Si–D stretches of 1,2-difluorodisilane, deuterated, with 2 quanta

In 1,2-difluorodisilane (SMILES F[SiH2][SiH2]F), with the dihedral F–Si–Si–F near 180°, take 2 Si–D bonds that share their Si atom (with D in place of H), namely those of one SiD₂ group, and no other motion. With Δrᵢ a bond's extension and Morse parameters a = 1.47 Å⁻¹, let xᵢ = aᵢΔrᵢ ∈ ℝ, pᵢ = −i∂/∂xᵢ and yᵢ = 1 − exp(−xᵢ). Masses, angles and B3LYP/def2-SVP force constants, rounded, give in cm⁻¹

H = 19.4(p₁² + p₂²) − 0.86p₁p₂ + 33400(y₁² + y₂²) + 510y₁y₂.

With eigenvalues E₀ ≤ E₁ ≤ … counted by multiplicity, enclose the cluster E₃ to E₅, in which the bonds share 2 quanta. All claims are about this model, not about experiment.

Bounds, including derived ones and the highest Ritz value, are rounded outwards (lower ones down, upper ones up), and the fraction paid for each cross term is rounded up. Percentages come from the printed numbers.

Uncoupled, the Morse levels are 1609.919(v + ½) − 19.4(v + ½)². In products of those states the cluster's diagonal energies are 4704.0 for |20⟩, |02⟩; 4743.1 for |11⟩. Moving one quantum gives elements such as ⟨20|H|11⟩ = −15.6; for harmonic bonds 1 and 2 with a single quantum it would be −0.43·41.49 + 255/41.49 = −11.7, where 41.49 is √(33400/19.4). The eigenvalues of this block are the usual local-mode estimate, and are not bounds.

To count levels, pay for each cross term out of its two squares (2|ab| ≤ a² + b²). That leaves 0.977 of the pᵢ² terms and 0.992 of the yᵢ² terms, so H is at least a sum of Morse oscillators with levels 1584.920(v + ½) − 18.9538(v + ½)². It gives E₃ ≥ 4631.5, which is 61.8 too low. But it has just 6 states with at most 2 quanta, and the lowest of the others, |03⟩, proves E₆ ≥ 6102.7.

That is 1350 above the highest Ritz value in those 6 products, 4753.20, so Temple's inequality, with that Ritz vector's variance, gives E₅ ≥ 4751.68. For the other levels it would divide by spacings inside the cluster. Lehmann's method needs only the outer gap: if (H − λ)(H − 6102.7) is negative on a j-dimensional space, then E_(6−j) > λ. The table gives the distance between Lehmann's and Ritz's bounds before rounding (but with their floating-point margins), for three levels and for the widest in the cluster, which is also given relative to the cluster's spread of 59.2.

quanta in the basis | functions | E₀ | E₃ | E₅ | widest | widest/spread | time
≤ 2 | 6 | 0.0061 | 1.2 | 1.5 | 1.5 | 2.5% | 20 ms
≤ 4 | 15 | 1.1×10⁻⁵ | 0.13 | 0.068 | 0.13 | 0.22% | 30 ms
≤ 6 | 28 | 8.0×10⁻⁸ | 0.00038 | 0.00036 | 0.00038 | 0.00064% | 30 ms
≤ 8 | 45 | 2.0×10⁻⁸ | 2.9×10⁻⁶ | 3.5×10⁻⁶ | 3.7×10⁻⁶ | 6.3×10⁻⁶% | 30 ms

The best enclosures are 1600.11688 ≤ E₀ ≤ 1600.11689 and the following. The last column is the Ritz state's weight on products with all quanta in one bond, uncertified.

level | enclosure | block's eigenvalue | which is | weight
E₃ | [4693.29916, 4693.29917] | 4693.827 | too high | 0.83
E₄ | [4703.77654, 4703.77656] | 4704.299 | too high | 1.00
E₅ | [4752.53809, 4752.53811] | 4753.054 | too high | 0.17

The same calculation encloses the lower clusters. The lowest 2 levels of a cluster span [22.556, 22.557] with 1 quantum and [10.477, 10.478] with 2. So for these Si–D bonds the span provably shrinks from 1 to 2 quanta.

Gaps and ratios use the printed bounds unless stated. Intermediate decimals and uncertified values are each rounded from full precision.